Raising a lower bound with dressed operators: 4 electrons in 4 orbitals of thionitrous acid with its S–N bond stretched to 2.50 Å

Thionitrous acid (HNOS, SMILES SN=O), with its S–N bond stretched from 1.68 to 2.50 Å. Bond lengths in Å: N–O 1.20. We keep 4 electrons in 4 localized RHF/cc-pVDZ orbitals, and freeze the other 28. Filled in the mean field: 1 = π(N–O), 2 = σ(S–N). Empty: 3 = σ*(S–N–O), 4 = π*(N–O).

Let a_p and b_p remove an up and a down electron from orbital p, and E_pq = a_p†a_q + b_p†b_q. Then H = Σ h_pq E_pq + ½ Σ (pq|rs) (E_pq E_rs − δ_qr E_ps) is defined by these rounded integrals, with h_pq = h_qp and (pq|rs) = (qp|rs) = (rs|pq). Any others are set to zero. That can drop small repulsion integrals. With that and the rounding, this H is only a model of the active space. Energies are in millihartree.
h11 = −1905, h22 = −1510, h33 = −1426, h44 = −1615, h14 = −69, h23 = 290
(11|11) = 603, (11|22) = 315, (11|33) = 388, (11|44) = 567, (22|22) = 430, (22|33) = 410, (22|44) = 365, (33|33) = 438, (33|44) = 436, (44|44) = 613
(12|12) = 6, (13|13) = 10, (14|14) = 181, (23|23) = 152, (24|24) = 11, (34|34) = 17
(11|14) = −69, (11|23) = −130, (22|14) = 73, (22|23) = −36, (33|14) = 55, (33|23) = −84, (44|14) = 31, (44|23) = −164
(12|13) = −6, (12|24) = 8, (12|34) = −8, (13|24) = −8, (13|34) = 6, (14|23) = −48, (24|34) = −12

E₀ is the lowest energy of this finite-basis H for 4 electrons with total spin 0. ⟨H⟩ is linear in the moments γ_pq = ⟨E_pq⟩ and Γ(pq|rs) = ⟨E_pq E_rs⟩ − δ_qr γ_ps, the spin-free one- and two-electron reduced density matrices (RDMs). As H is real, we can take the state to be real, with γ_pq = γ_qp and Γ(pq|rs) = Γ(rs|pq) = Γ(qp|sr). Minimizing ⟨H⟩ over all values of the moments that meet a chosen set of necessary conditions is a semidefinite program, and gives a lower bound (the variational 2-RDM method, or bootstrap).

Our operators are the excitations E_pq, the triplet excitations M_pq = √6 b_p†a_q, the singlet pairs S_pq = b_q a_p + b_p a_q, the triplet pairs T_pq = √6 a_q a_p, the hole pairs S† and T†, and c_p = √2 a_p and c†. The square roots only clear fractions. Averaging a state over all directions of its spin leaves γ and Γ unchanged, so we always do so, for trial states too. Then γ and Γ determine the averages of our operators' products, through ⟨a_p†a_q⟩ = γ_pq/2, ⟨a_p†b_r†b_s a_q⟩ = [2Γ(pq|rs) + Γ(ps|rq)]/6 and ⟨a_p†a_r†a_s a_q⟩ = [Γ(pq|rs) − Γ(ps|rq)]/6, and the same with a and b exchanged.

The N-representability conditions that we impose are:
- Sum rules, two for the number of electrons and one for the total spin: Σ γ_pp = 4, Σ_r Γ(pq|rr) = 3γ_pq and Σ_r Γ(pr|rq) = 0.
- The square O†O has ⟨O†O⟩ ≥ 0 for every real combination O of the operators in a chosen basis, so that their moment matrix ⟨A†B⟩ is positive semidefinite. It has a block for each type of operator, and the constant 1 counts as type E. Complete blocks give the P (S, T), Q (S†, T†) and G (E, M) conditions.

For a cubic operator O, the three-body terms cancel in the anticommutator {O†, O} = O†O + OO†, which we take as its square. So ⟨{O†, O}⟩ ≥ 0 is one more condition on the same moments (Erdahl). Cubic operators in the basis get blocks of their own, with entries ⟨{A†, B}⟩. The blocks Ec and Ma hold the products E_pq c_r (spin 1/2) and M_pq a_r (spin 3/2), and if complete they give the T2 condition. Sc and Ta hold S_pq c_r (spin 1/2) and T_pq a_r (spin 3/2), and give T1. Not all are independent, as S_pq c_r + S_qr c_p + S_rp c_q = 0.

This H is small enough to diagonalize, so we do that first. To make a trial state, we take the main kets of the exact lowest state, and optimize and round their amplitudes. This trial state, which we don't normalize, gives an upper bound. In its kets, pq creates the singlet pair a_p†b_q† + a_q†b_p†, and pp creates a_p†b_p†.
ψ = 500|11 22⟩ − 150|11 33⟩ − 113|22 44⟩ + 36|33 44⟩ + 20|14 22⟩ − 18|12 34⟩ − 13|11 23⟩ − 9|14 33⟩ − 4|11 44⟩ + 3|14 23⟩
Its energy is U ≈ −4640.635, and its correlation energy, counted from its first ket, is 92. The orbitals hold 1.89, 1.83, 0.17 and 0.11 electrons. By the gap we mean U minus the lower bound, and by a gain or loss a rise or fall of the lower bound. We also use E₀ to judge our progress and decide when to stop.

We start with every linear and quadratic operator in the basis. The bound is then −4643.87.

The solver's cost grows with the size of the moment matrix, so here we add dressed operators: fixed combinations of up to 6 terms, each of which takes only one row. To find candidates, we take the matrix that each cubic block would have if it were complete, as 1 − θ times its value at the minimizer plus θ times its value in ψ. We search it for small submatrices with a negative eigenvalue, and round the lowest eigenvectors of the most promising. There are three ways to use each: imposing only its own square, adding it to the basis as one operator, so that it can mix with the others in its block, and adding each of its terms separately. Each way includes the one before. At each step we try each candidate as one operator, and keep the one that gains most. Afterwards we compare the three ways for the winner and a random sample of the others. Choices are made before rounding, and ties or very near ties are broken arbitrarily. Gains, losses and computed bounds follow from the rounded gaps, so a very small gain or loss shows as zero. Moments, matrix entries, weights and other diagnostics are each rounded from unrounded values, so they can disagree in the last digits, or show as zero when small. Numbers are computed in floating point unless they are called proved. Proved bounds are rounded outwards, and the windows between them come from the printed numbers, as do percentages. By the minimizer we mean the optimal moments, taken near their analytic centre if they aren't unique.

The dual solution is a certificate: it writes ⟨H⟩ as the bound plus nonnegative terms, such as weighted squares. A term's slack is its value in ψ, so the slacks add up to the gap and show where the bound, or ψ, falls short. In a tight certificate, an operator's square can therefore have a large weight only if the operator nearly annihilates ψ. A certificate's split into squares isn't unique, so squares that we quote in different places can come from different splits. If a square averages to −v at the minimizer, forcing it up to zero should raise the bound by about kv²/2, where k is its stiffness. A new operator often gains more than that, since it allows other squares too. One extra solve gives the stiffness of every square: 1/k = gᵀ(∇²Φ)⁻¹g, where g is the gradient of that average with respect to the independent moments, and Φ = −μ Σ log det is the interior-point solver's barrier, summed over the blocks and scalar inequalities, at the central path's point with μ = gap/200.

Step 1. The gap is 3.23. We try 11 candidates, and show 5.
Slack in each block or other part of the certificate, leaving out any that rounds to zero: E 2.13, M 0.63, S 0.16, S† 0.09, T 0.11, T† 0.11.
Terms with most slack, taking at most one from each block: the square of E12 − 0.78 E43 − 0.66 E13 + 0.58 E34 + … with weight 9.4 has 1.1; the square of M14 + 0.71 M23 + 0.66 M33 − 0.34 M44 + … with weight 22 has 0.5.
The minimizer has Γ(12|34) = 0.111 (0.07 in ψ; coefficient −16 in ⟨H⟩, counting every term with this moment), Γ(34|43) = −0.027 (−0.004 in ψ; coefficient 17 in ⟨H⟩), Γ(33|33) = 0.177 (0.166 in ψ), γ22 = 1.82, γ33 = 0.178, Γ(11|33) = 0.30, Γ(12|21) = −1.73, Γ(22|33) = 0.00 and Γ(33|44) = 0.055. For O = E34c3 − 0.4 E21c3 + 0.4 E33c4,
⟨{O†, O}⟩ = [2γ33 − Γ(33|33) + Γ(33|44) + 2Γ(34|43)] + 0.16[2γ22 + Γ(11|33) + 2Γ(12|21) − Γ(22|33)] + 0.16[2γ33 + 2Γ(33|33)] − 1.28Γ(12|34) − 0.8[γ33 + Γ(33|33)] = 0.180 + 0.077 + 0.114 − 0.142 − 0.284 = −0.055, against 0.022 in ψ.
θ | O | ⟨{O†, O}⟩ | in ψ | k | kv²/2 | gain from its square | as one operator | as separate terms
0 | E34c3 − 0.4 E21c3 + 0.4 E33c4 | −0.055 | 0.022 | 870 | 1.3 | 0.54 | 0.54 | 1.01
0.7 | E34c3 + 0.5 E33c4 − 0.3 E21c3 + 0.01 E24c3 | −0.053 | 0.0063 | 1200 | 1.7 | 0.96 | 0.96 | 1.08
0 | M32a3 − 0.9 M42a4 + 0.4 M41a3 | −0.13 | 0.017 | 210 | 1.8 | 0.92 | 0.92 | 1.18
0 | M32a3 + 0.2 M41a3 | −0.039 | 0.0036 | 2100 | 1.6 | 0.76 | 0.76 | 0.93
0.7 | M32a3 − 0.9 M42a4 + 0.3 M41a3 + 0.1 M12a4 | −0.12 | 0.003 | 270 | 1.9 | 1.27 | 1.27 | 1.48
We keep M32a3 − 0.9 M42a4 + 0.3 M41a3 + 0.1 M12a4.

Step 2. The gap is 1.959. We try 14 candidates, and show 5.
Terms with most slack: the square of E14 − 0.83 E23 − 0.32 E32 + 0.27 E41 + … with weight 123 has 0.7.
The minimizer has Γ(12|31) = 0.039 (0.025 in ψ; coefficient −12 in ⟨H⟩). For A = M11a2, B = M11a3 and C = M12a4,
⟨{A†, A}⟩ = 3γ11 − 3Γ(11|11) − Γ(11|22) − 2Γ(12|21) = 0.007
⟨{A†, B}⟩ = −Γ(11|23) − 2Γ(12|31) = −0.001, ⟨{B†, B}⟩ = 3γ11 − 3Γ(11|11) − Γ(11|33) − 2Γ(13|31) = 0.035
⟨{A†, C}⟩ = 3Γ(11|14) + Γ(12|24) − Γ(14|22) = 0.093, ⟨{B†, C}⟩ = Γ(12|34) − Γ(14|32) = 0.15, ⟨{C†, C}⟩ = 3γ11 − 2Γ(11|22) − 2Γ(11|44) − Γ(12|21) − Γ(14|41) + Γ(22|44) − Γ(24|42) = 0.71
So O = A + 0.8B − 0.3C has ⟨{O†, O}⟩ = −0.036, against 0.010 in ψ.
θ | O | ⟨{O†, O}⟩ | in ψ | k | kv²/2 | gain from its square | as one operator | as separate terms
0.7 | E24c1 + E31c4 − 0.9 E21c4 + 0.5 E34c4 | −0.039 | 0.0055 | 270 | 0.21 | 0.114 | 0.114 | 0.149
0 | M11a2 + 0.8 M11a3 − 0.3 M12a4 | −0.036 | 0.010 | 370 | 0.24 | 0.208 | 0.299 | 0.350
0.7 | M11a2 − 0.9 M22a3 + 0.6 M11a3 − 0.3 M12a4 | −0.062 | 0.0063 | 150 | 0.29 | 0.178 | 0.191 | 0.521
0 | S13c4 + S14c2 − 0.9 S12c4 − 0.9 S33c2 + 0.3 S11c3 + 0.3 S44c2 | −0.15 | 0.018 | 43 | 0.48 | 0.330 | 0.330 | 0.601
0.7 | S12c4 − 0.9 S13c4 + 0.9 S14c3 + 0.6 S22c3 − 0.2 S11c3 + 0.05 S44c3 | −0.10 | <0.001 | 71 | 0.36 | 0.184 | 0.184 | 0.615
We keep S13c4 + S14c2 − 0.9 S12c4 − 0.9 S33c2 + 0.3 S11c3 + 0.3 S44c2. Since S12c4 takes an electron from the nearly empty π*(N–O), and its adjoint puts an electron into the nearly full π(N–O), both nearly annihilate ψ, and its square averages to only 0.024 there.

Step 3. The gap is 1.629. We try 15 candidates, and show 5.
Slack by part: E 1.05, M 0.14, S 0.10, S† 0.12, T 0.04, T† 0.04, Ma 0.06, Sc 0.08.
The minimizer has Γ(13|31) = −0.172 (−0.161 in ψ; coefficient 10 in ⟨H⟩) and Γ(14|22) = 0.087 (0.105 in ψ; coefficient 146 in ⟨H⟩). For A = E13c2, B = E43c2 and C = E13c3,
⟨{A†, A}⟩ = 2γ11 − Γ(11|22) + 2Γ(13|31) + Γ(22|33) = −0.0030
⟨{A†, B}⟩ = 2γ14 + 2Γ(13|34) − Γ(14|22) = 0.000, ⟨{B†, B}⟩ = 2γ44 + Γ(22|33) − Γ(22|44) + 2Γ(34|43) = 0.023
⟨{A†, C}⟩ = −Γ(11|23) − Γ(12|31) + Γ(23|33) = 0.057, ⟨{B†, C}⟩ = −Γ(13|24) − Γ(14|23) = −0.15, ⟨{C†, C}⟩ = γ11 − Γ(11|33) + Γ(33|33) = 1.73
So O = A − 0.3B − 0.06C has ⟨{O†, O}⟩ = −0.0069, against 0.0047 in ψ.
θ | O | ⟨{O†, O}⟩ | in ψ | k | kv²/2 | gain from its square | as one operator | as separate terms
0 | E13c2 − 0.3 E43c2 − 0.06 E13c3 | −0.0069 | 0.0047 | 1900 | 0.045 | 0.057 | 0.057 | 0.058
0.7 | E13c2 − 0.1 E43c2 + 0.1 E43c3 − 0.04 E13c3 + 0.03 E21c3 + 0.03 E23c1 | −0.0061 | 0.00046 | 5800 | 0.11 | 0.108 | 0.108 | 0.129
0 | M21a4 + 0.8 M11a2 | −0.017 | 0.0043 | 92 | 0.013 | 0.011 | 0.016 | 0.030
0 | S22c3 − 0.9 S14c3 + 0.7 S13c4 + 0.4 S12c4 − 0.1 S44c2 | −0.047 | 0.0059 | 21 | 0.023 | 0.017 | 0.019 | 0.224
0 | S13c2 − S23c1 − 0.5 S34c2 − 0.1 S22c4 − 0.07 S22c1 | −0.031 | 0.0083 | 370 | 0.18 | 0.159 | 0.159 | 0.216
We keep S13c2 − S23c1 − 0.5 S34c2 − 0.1 S22c4 − 0.07 S22c1.

Step 4. The gap is 1.470. We try 15 candidates, and show 6.
The minimizer has Γ(13|31) = −0.171 (−0.161 in ψ; coefficient 10 in ⟨H⟩) and Γ(12|34) = 0.082 (0.073 in ψ; coefficient −16 in ⟨H⟩). For A = E12c3, B = E13c2, C = E43c3 and D = E21c3,
⟨{A†, A}⟩ = 2γ11 − Γ(11|33) + 2Γ(12|21) + Γ(22|33) = 0.0273
⟨{A†, B}⟩ = −γ11 − Γ(12|21) − Γ(13|31) + Γ(23|32) = −0.0035, ⟨{B†, B}⟩ = 2γ11 − Γ(11|22) + 2Γ(13|31) + Γ(22|33) = 0.0026
⟨{A†, C}⟩ = Γ(12|34) = 0.0825, ⟨{B†, C}⟩ = −Γ(12|34) − Γ(14|32) = −0.0195, ⟨{C†, C}⟩ = γ44 + Γ(33|33) − Γ(33|44) = 0.258
⟨{A†, D}⟩ = 2Γ(12|12) = 0.032, ⟨{B†, D}⟩ = −Γ(12|12) = −0.016, ⟨{C†, D}⟩ = Γ(12|43) = 0.006, ⟨{D†, D}⟩ = 2γ22 + Γ(11|33) + 2Γ(12|21) − Γ(22|33) = 0.54
So O = A − B − 0.4C − 0.1D has ⟨{O†, O}⟩ = −0.0071, against 0.0054 in ψ.
θ | O | ⟨{O†, O}⟩ | in ψ | k | kv²/2 | gain from its square | as one operator | as separate terms
0 | E12c3 − E13c2 − 0.4 E43c3 − 0.1 E21c3 | −0.0071 | 0.0054 | 460 | 0.012 | 0.015 | 0.015 | 0.018
0 | M33a4 + 0.5 M31a3 − 0.5 M41a4 − 0.4 M11a4 − 0.3 M32a4 + 0.1 M23a4 | −0.022 | 0.0058 | 350 | 0.085 | 0.077 | 0.077 | 0.110
0.7 | M33a4 − 0.9 M41a4 − 0.2 M32a4 + 0.05 M23a4 | −0.015 | 0.0006 | 890 | 0.10 | 0.096 | 0.096 | 0.105
0 | M33a4 − 0.7 M41a4 − 0.2 M32a4 + 0.08 M23a4 | −0.013 | 0.0031 | 1100 | 0.093 | 0.089 | 0.089 | 0.105
0 | S13c2 + 0.8 S34c2 − 0.7 S23c1 − 0.3 S33c1 − 0.1 S22c1 | −0.029 | 0.0067 | 230 | 0.10 | 0.101 | 0.110 | 0.232
0 | S22c3 − S33c2 − 0.7 S14c3 | −0.024 | 0.0063 | 62 | 0.018 | 0.013 | 0.013 | 0.061
We keep S13c2 + 0.8 S34c2 − 0.7 S23c1 − 0.3 S33c1 − 0.1 S22c1. To see why S33c1 and S22c1 go together, note that S33c1|11 33⟩ = S22c1|11 22⟩. These kets have amplitudes −150 and 500 in ψ, so they cancel in S33c1 + 0.3 S22c1. Its square averages to 0.30 in ψ, against 1.0 for S33c1 alone.

Step 5. The gap is 1.360. We try 15 candidates, and show 6.
Terms with most slack: the square of E14 − 0.93 E23 − 0.34 E32 + 0.27 E41 + … with weight 101 has 0.44; the square of S12† − 0.1 S34† + 0.1 S13† + 0.08 S24† with weight 16 has 0.14.
The minimizer has Γ(11|33) = 0.329 (0.320 in ψ) and Γ(34|34) = 0.017 (0.004 in ψ; coefficient 17 in ⟨H⟩). For A = M31a4 and B = M41a3,
⟨{A†, A}⟩ = 3γ33 − 2Γ(11|33) + Γ(11|44) − Γ(13|31) − Γ(14|41) − 2Γ(33|44) − Γ(34|43) = −0.0042
⟨{A†, B}⟩ = −3Γ(34|34) = −0.050, ⟨{B†, B}⟩ = 3γ44 + Γ(11|33) − 2Γ(11|44) − Γ(13|31) − Γ(14|41) − 2Γ(33|44) − Γ(34|43) = 0.74
So O = A + 0.1B has ⟨{O†, O}⟩ = −0.0068, against 0.0052 in ψ.
θ | O | ⟨{O†, O}⟩ | in ψ | k | kv²/2 | gain from its square | as one operator | as separate terms
0 | M22a4 − 0.5 M11a4 − 0.5 M33a4 − 0.3 M21a3 + 0.2 M32a4 − 0.1 M23a4 | −0.028 | 0.012 | 160 | 0.063 | 0.054 | 0.054 | 0.086
0 | M22a4 − 0.7 M11a4 − 0.3 M21a3 | −0.015 | 0.0039 | 220 | 0.025 | 0.008 | 0.008 | 0.009
0.7 | M22a3 − 0.9 M11a3 + 0.24 M12a4 − 0.1 M41a3 − 0.02 M41a2 | −0.026 | 0.0014 | 160 | 0.054 | 0.048 | 0.048 | 0.212
0 | M31a4 − 0.3 M32a3 | −0.0072 | 0.00065 | 3800 | 0.10 | 0.066 | 0.072 | 0.075
0 | M31a4 + 0.1 M41a3 | −0.0068 | 0.0052 | 1400 | 0.032 | 0.025 | 0.040 | 0.076
0 | S33c2 − 0.3 S34c1 | −0.010 | 0.0013 | 1900 | 0.10 | 0.054 | 0.059 | 0.067
We keep M31a4 − 0.3 M32a3. Since M31a4 takes an electron from the nearly empty π*(N–O), and its adjoint puts an electron into the nearly full π(N–O), both nearly annihilate ψ, and its square averages to only 0.0003 there.

Step 6. The gap is 1.288. We try 12 candidates, and show 6.
The minimizer has Γ(23|44) = 0.015 (0.002 in ψ; coefficient −328 in ⟨H⟩) and Γ(22|44) = 0.198 (0.187 in ψ). For A = M42a4, B = M22a3 and C = M41a3,
⟨{A†, A}⟩ = 3γ44 − Γ(22|44) − 2Γ(24|42) − 3Γ(44|44) = 0.035
⟨{A†, B}⟩ = −Γ(23|44) − 2Γ(24|43) = −0.0165, ⟨{B†, B}⟩ = 3γ22 − 3Γ(22|22) − Γ(22|33) − 2Γ(23|32) = 0.015
⟨{A†, C}⟩ = Γ(12|34) − Γ(14|32) = 0.142, ⟨{B†, C}⟩ = −2Γ(12|24) − Γ(14|22) = 0.000, ⟨{C†, C}⟩ = 3γ44 + Γ(11|33) − 2Γ(11|44) − Γ(13|31) − Γ(14|41) − 2Γ(33|44) − Γ(34|43) = 0.76
So O = A + 0.8B − 0.2C has ⟨{O†, O}⟩ = −0.0082, against 0.0025 in ψ.
θ | O | ⟨{O†, O}⟩ | in ψ | k | kv²/2 | gain from its square | as one operator | as separate terms
0 | M42a4 + 0.9 M22a3 − 0.7 M32a3 + 0.6 M43a4 − 0.2 M41a3 | −0.022 | 0.0009 | 94 | 0.023 | 0.055 | 0.078 | 0.185
0 | M42a4 + 0.8 M22a3 − 0.2 M41a3 | −0.0082 | 0.0025 | 450 | 0.015 | 0.069 | 0.110 | 0.119
0.7 | M42a4 + 0.9 M22a3 − 0.9 M32a3 + 0.7 M43a4 − 0.2 M41a3 | −0.025 | 0.0008 | 70 | 0.022 | 0.050 | 0.074 | 0.185
0 | S34c1 − 0.8 S14c3 − 0.8 S24c1 + 0.7 S12c4 − 0.2 S44c2 | −0.022 | 0.0030 | 72 | 0.017 | 0.053 | 0.069 | 0.175
0 | S34c1 − 0.9 S24c1 − 0.1 S44c2 | −0.010 | 0.0003 | 470 | 0.024 | 0.047 | 0.047 | 0.064
0.7 | S34c1 − 0.9 S24c1 − 0.7 S14c3 + 0.3 S12c4 − 0.2 S44c2 − 0.02 S44c3 | −0.019 | 0.0008 | 120 | 0.022 | 0.062 | 0.065 | 0.245
We keep M42a4 + 0.8 M22a3 − 0.2 M41a3.

Step 7. The gap is 1.178. We try 13 candidates, and show 6.
The minimizer has Γ(24|42) = −0.103 (−0.095 in ψ; coefficient 11 in ⟨H⟩) and Γ(14|33) = 0.020 (0.012 in ψ; coefficient 110 in ⟨H⟩). For A = E42c3, B = E12c3, C = E12c2 and D = E42c2,
⟨{A†, A}⟩ = 2γ44 + Γ(22|33) + 2Γ(24|42) − Γ(33|44) = 0.0022
⟨{A†, B}⟩ = 2γ14 + 2Γ(12|24) − Γ(14|33) = 0.0002, ⟨{B†, B}⟩ = 2γ11 − Γ(11|33) + 2Γ(12|21) + Γ(22|33) = 0.023
⟨{A†, C}⟩ = −Γ(12|34) − Γ(14|32) = −0.0204, ⟨{B†, C}⟩ = −Γ(11|23) − Γ(12|31) + Γ(22|23) = 0.000, ⟨{C†, C}⟩ = γ11 − Γ(11|22) + Γ(22|22) = 0.26
⟨{A†, D}⟩ = Γ(22|23) − Γ(23|44) − Γ(24|43) = −0.036, ⟨{B†, D}⟩ = −Γ(13|24) − Γ(14|23) = −0.154, ⟨{C†, D}⟩ = γ14 − Γ(14|22) = −0.04, ⟨{D†, D}⟩ = γ44 + Γ(22|22) − Γ(22|44) = 1.73
So O = A + 0.3B + 0.1C + 0.05D has ⟨{O†, O}⟩ = −0.0014, against 0.0012 in ψ.
θ | O | ⟨{O†, O}⟩ | in ψ | k | kv²/2 | gain from its square | as one operator | as separate terms
0 | E42c3 + 0.3 E12c3 + 0.1 E12c2 + 0.05 E42c2 | −0.0014 | 0.0012 | 2500 | 0.002 | 0.003 | 0.003 | 0.003
0.7 | E42c3 + 0.6 E12c3 − 0.2 E43c3 + 0.1 E12c2 + 0.02 E42c2 + 0.01 E24c3 | −0.0019 | 0.00024 | 2000 | 0.004 | 0.003 | 0.003 | 0.006
0 | M11a2 − M22a3 + 0.6 M11a3 − 0.3 M12a4 | −0.014 | 0.0070 | 220 | 0.022 | 0.019 | 0.023 | 0.075
0.7 | M11a2 − M22a3 + 0.8 M11a3 − 0.3 M12a4 + 0.3 M42a4 + 0.05 M41a2 | −0.026 | 0.0004 | 200 | 0.068 | 0.063 | 0.140 | 0.295
0.7 | S12c4 + 0.6 S14c3 − 0.16 S11c3 + 0.03 S44c3 | −0.0077 | 0.00035 | 2400 | 0.071 | 0.075 | 0.117 | 0.123
0 | S12c4 + 0.7 S14c3 − 0.6 S13c4 − 0.2 S11c3 + 0.03 S44c3 | −0.016 | 0.0006 | 580 | 0.074 | 0.067 | 0.087 | 0.134
We keep M11a2 − M22a3 + 0.8 M11a3 − 0.3 M12a4 + 0.3 M42a4 + 0.05 M41a2.

Step 8. The gap is 1.038. We try 14 candidates, and show 4.
Slack by part: E 0.35, M 0.06, S 0.08, S† 0.27, Ma 0.13, Sc 0.15.
The minimizer has γ44 = 0.110 (0.106 in ψ). For A = S44c1 and B = S33c1,
⟨{A†, A}⟩ = 8 − 4γ11 − 8γ44 + 4Γ(11|44) + 4Γ(44|44) = −0.0005
⟨{A†, B}⟩ = 4Γ(34|34) = 0.044, ⟨{B†, B}⟩ = 8 − 4γ11 − 8γ33 + 4Γ(11|33) + 4Γ(33|33) = 1.05
So O = A − 0.04B has ⟨{O†, O}⟩ = −0.0023, against 0.00070 in ψ.
θ | O | ⟨{O†, O}⟩ | in ψ | k | kv²/2 | gain from its square | as one operator | as separate terms
0 | E13c2 + 0.9 E12c3 − 0.4 E43c2 − 0.15 E43c3 − 0.08 E13c3 | −0.0020 | 0.0017 | 15000 | 0.030 | 0.026 | 0.026 | 0.030
0 | M22a4 − 0.8 M33a4 + 0.4 M21a2 − 0.2 M21a3 + 0.15 M32a4 − 0.08 M23a4 | −0.0083 | 0.0029 | 2800 | 0.10 | 0.077 | 0.077 | 0.107
0 | S44c1 − 0.04 S33c1 | −0.0023 | 0.00070 | 5200 | 0.014 | 0.015 | 0.017 | 0.020
0 | S23c1 − 0.8 S24c3 − 0.7 S12c3 + 0.2 S22c4 + 0.04 S22c1 | −0.0075 | 0.00067 | 1400 | 0.039 | 0.040 | 0.097 | 0.115
We keep S23c1 − 0.8 S24c3 − 0.7 S12c3 + 0.2 S22c4 + 0.04 S22c1.

Step 9. The gap is 0.941. We try 12 candidates, and show 4.
Terms with most slack: the square of E14 − 0.64 E23 + 0.35 E22 − 0.82 + … with weight 107 has 0.28; the square of S12† − 0.08 S34† + 0.08 S24† + 0.06 S13† with weight 23 has 0.19.
The minimizer has Γ(22|44) = 0.205 (0.187 in ψ). For A = M21a4 and B = M12a4,
⟨{A†, A}⟩ = 3γ22 − 2Γ(11|22) + Γ(11|44) − Γ(12|21) − Γ(14|41) − 2Γ(22|44) − Γ(24|42) = −0.0011
⟨{A†, B}⟩ = −3Γ(12|12) = −0.031, ⟨{B†, B}⟩ = 3γ11 − 2Γ(11|22) − 2Γ(11|44) − Γ(12|21) − Γ(14|41) + Γ(22|44) − Γ(24|42) = 0.77
So O = A + 0.04B has ⟨{O†, O}⟩ = −0.0023, against 0.00076 in ψ.
θ | O | ⟨{O†, O}⟩ | in ψ | k | kv²/2 | gain from its square | as one operator | as separate terms
0 | M21a4 + 0.04 M12a4 | −0.0023 | 0.00076 | 13000 | 0.034 | 0.047 | 0.074 | 0.098
0 | S22c3 + 0.6 S14c3 − 0.1 S11c3 + 0.07 S44c2 + 0.02 S44c3 | −0.0062 | 0.0043 | 1100 | 0.021 | 0.024 | 0.024 | 0.104
0 | S22c3 − 0.04 S11c3 | −0.0032 | 0.0010 | 7100 | 0.036 | 0.047 | 0.050 | 0.055
0 | S22c3 − 0.2 S12c4 | −0.0029 | 0.00055 | 7900 | 0.033 | 0.045 | 0.047 | 0.049
We keep M21a4 + 0.04 M12a4.

Step 10. The gap is 0.867. We try 13 candidates, and show 5.
The minimizer has Γ(13|31) = −0.167 (−0.161 in ψ; coefficient 10 in ⟨H⟩) and Γ(33|44) = 0.014 (0.024 in ψ). For A = S13c4, B = S22c3, C = S14c3 and D = S11c3,
⟨{A†, A}⟩ = 4 − 2γ11 − 2γ33 − 2γ44 + 2Γ(11|33) + Γ(11|44) + 2Γ(13|31) + Γ(33|44) = 0.0064
⟨{A†, B}⟩ = −2Γ(12|42) = −0.0025, ⟨{B†, B}⟩ = 8 − 8γ22 − 4γ33 + 4Γ(22|22) + 4Γ(22|33) = 0.0008
⟨{A†, C}⟩ = −2 + γ11 + γ33 + γ44 − Γ(11|33) − Γ(11|44) − Γ(13|31) − Γ(14|41) + Γ(34|43) = −0.0030, ⟨{B†, C}⟩ = 4Γ(12|42) = 0.0050, ⟨{C†, C}⟩ = 4 − 2γ11 − 2γ33 − 2γ44 + Γ(11|33) + 2Γ(11|44) + 2Γ(14|41) + Γ(33|44) = 0.0276
⟨{A†, D}⟩ = 2γ14 − 2Γ(11|14) + 2Γ(13|34) = −0.067, ⟨{B†, D}⟩ = 4Γ(12|12) = 0.031, ⟨{C†, D}⟩ = −4γ14 + 4Γ(11|14) + 2Γ(14|33) = 0.129, ⟨{D†, D}⟩ = 8 − 8γ11 − 4γ33 + 4Γ(11|11) + 4Γ(11|33) = 1.02
So O = A + 0.9B − 0.5C + 0.1D has ⟨{O†, O}⟩ = −0.0026, against 0.0018 in ψ.
θ | O | ⟨{O†, O}⟩ | in ψ | k | kv²/2 | gain from its square | as one operator | as separate terms
0 | M11a2 + M42a4 − 0.2 M12a4 − 0.2 M41a3 + 0.02 M13a4 + 0.02 M41a2 | −0.0038 | 0.0056 | 5200 | 0.038 | 0.032 | 0.049 | 0.100
0.7 | M21a4 + 0.4 M11a2 + 0.1 M43a4 − 0.03 M12a4 | −0.00077 | 0.000030 | 34000 | 0.010 | 0.012 | 0.045 | 0.072
0 | S14c3 − 0.6 S34c1 + 0.16 S44c2 − 0.14 S11c3 − 0.02 S11c2 + 0.01 S44c3 | −0.0026 | 0.0032 | 10000 | 0.034 | 0.031 | 0.044 | 0.079
0 | S13c4 + 0.9 S22c3 − 0.5 S14c3 + 0.1 S11c3 | −0.0026 | 0.0018 | 3500 | 0.012 | 0.013 | 0.013 | 0.020
0 | S14c3 − 0.8 S13c4 − 0.15 S11c3 + 0.07 S44c2 + 0.02 S44c3 | −0.0026 | 0.0036 | 4300 | 0.015 | 0.014 | 0.014 | 0.050
We keep M11a2 + M42a4 − 0.2 M12a4 − 0.2 M41a3 + 0.02 M13a4 + 0.02 M41a2.

Step 11. The gap is 0.818. We try 13 candidates, and show 5.
The minimizer has Γ(11|14) = 0.082 (0.076 in ψ; coefficient −138 in ⟨H⟩) and γ44 = 0.1084 (0.1060 in ψ). For A = S44c1, B = S11c4, C = S13c2 and D = S33c1,
⟨{A†, A}⟩ = 8 − 4γ11 − 8γ44 + 4Γ(11|44) + 4Γ(44|44) = 0.0013
⟨{A†, B}⟩ = 4γ14 − 4Γ(11|14) − 4Γ(14|44) = −0.00093, ⟨{B†, B}⟩ = 8 − 8γ11 − 4γ44 + 4Γ(11|11) + 4Γ(11|44) = 0.0016
⟨{A†, C}⟩ = −2Γ(24|34) = −0.0013, ⟨{B†, C}⟩ = 2Γ(13|42) = −0.0020, ⟨{C†, C}⟩ = 4 − 2γ11 − 2γ22 − 2γ33 + Γ(11|22) + 2Γ(11|33) + 2Γ(13|31) + Γ(22|33) = 0.0038
⟨{A†, D}⟩ = 4Γ(34|34) = 0.036, ⟨{B†, D}⟩ = −4Γ(13|43) = 0.004, ⟨{C†, D}⟩ = 2γ23 + 2Γ(12|31) − 2Γ(23|33) = −0.018, ⟨{D†, D}⟩ = 8 − 4γ11 − 8γ33 + 4Γ(11|33) + 4Γ(33|33) = 1.03
So O = A + 0.7B + 0.5C − 0.03D has ⟨{O†, O}⟩ = −0.0018, against 0.0013 in ψ.
θ | O | ⟨{O†, O}⟩ | in ψ | k | kv²/2 | gain from its square | as one operator | as separate terms
0 | E13c2 + 0.8 E12c3 − 0.14 E12c2 − 0.13 E43c3 − 0.078 E13c3 + 0.03 E23c1 | −0.000069 | 0.0016 | 24000 | <0.001 | 0.000 | 0.000 | 0.000
0 | M42a3 − 0.9 M33a4 + 0.8 M22a4 + 0.2 M32a4 − 0.16 M21a3 − 0.07 M23a4 | −0.0039 | 0.011 | 470 | 0.004 | 0.003 | 0.003 | 0.010
0 | S44c1 + 0.7 S11c4 + 0.5 S13c2 − 0.03 S33c1 | −0.0018 | 0.0013 | 8300 | 0.013 | 0.012 | 0.014 | 0.028
0.7 | S44c1 + 0.7 S13c2 + 0.4 S11c4 − 0.3 S23c1 − 0.03 S33c1 − 0.015 S22c1 | −0.0020 | 0.00041 | 2500 | 0.005 | 0.005 | 0.011 | 0.033
0 | S34c1 + 0.9 S12c4 − 0.7 S14c3 − 0.23 S44c2 + 0.03 S11c2 | −0.0020 | 0.0026 | 30000 | 0.060 | 0.031 | 0.033 | 0.038
We keep S34c1 + 0.9 S12c4 − 0.7 S14c3 − 0.23 S44c2 + 0.03 S11c2.

Step 12. The gap is 0.785. We try 11 candidates, and show 4.
θ | O | ⟨{O†, O}⟩ | in ψ | k | kv²/2 | gain from its square | as one operator | as separate terms
0 | E42c3 + 0.2 E12c3 + 0.1 E12c2 + 0.04 E42c2 + 0.01 E24c3 | −0.00042 | 0.00054 | 14000 | 0.001 | 0.002 | 0.002 | 0.002
0.7 | M33a4 − M42a3 − 0.2 M11a4 − 0.04 M32a4 + 0.03 M23a4 | −0.0017 | 0.00027 | 1400 | 0.002 | 0.002 | 0.002 | 0.014
0 | S23c1 − 0.9 S44c1 − 0.7 S13c2 + 0.14 S33c1 + 0.06 S22c1 + 0.05 S22c4 | −0.0055 | 0.0055 | 480 | 0.007 | 0.006 | 0.010 | 0.025
0 | S13c2 − 0.6 S23c1 − 0.1 S33c1 − 0.05 S22c1 | −0.0013 | 0.0031 | 4400 | 0.004 | 0.004 | 0.021 | 0.022
We keep S13c2 − 0.6 S23c1 − 0.1 S33c1 − 0.05 S22c1.

With 12 dressed operators, the bound is −4641.399 and the gap is 0.764. We stop here to keep the program small. The operators' squares alone would leave a gap of 1.039, and their separate terms (28 operators) would leave 0.750.
For comparison, a greedy search with up to 12 plain operators picks these, with the gap after each: E12c2 and E43c2 → 2.189; E34c2 → 2.019; M11a2, M11a3 and M12a4 → 1.580; M32a3 → 1.451; M41a2 → 1.288; M22a3 → 1.175; M21a4 → 1.025; M41a3 → 0.978; M31a4 → 0.955.

Completing every cubic block would leave a gap of 0.180.

The sum-of-squares certificate for the conditions that we chose, rounded to rational numbers and verified in exact arithmetic, proves E₀ ≥ −4641.399. These are some of its main squares:
weight | operator | slack
111 | S11† + 0.22 S44† − 0.18 S14† + 0.03 S22† + … | 0.02
92 | E14 − 0.71 E23 + 0.53 E22 − 1.17 + … | 0.20
42 | S44 + 0.22 S11 + 0.14 S14 − 0.12 S23 + … | 0.01
36 | S22† + 0.3 S33† + 0.23 S23† − 0.09 S14† + … | 0.04
26 | M23 + 0.68 M44 + 0.67 M33 − 0.29 M32 + … | 0.11
23 | S33 + 0.3 S22 − 0.23 S23 + 0.09 S14 + … | 0.03
Note that S11†|22 44⟩ = S44†|11 22⟩. These kets have amplitudes −113 and 500 in ψ, so they cancel in S11† + 0.23 S44†. Its square averages to 0.0003 in ψ, against 0.19 for S11† alone.

With the trial state, we have proved −4641.399 ≤ E₀ ≤ −4640.634, a window of 0.765, or 0.83% of ψ's correlation energy. Our earlier diagonalization gave E₀ ≈ −4640.686, so the lower bound is off by 0.713 and the upper by 0.052.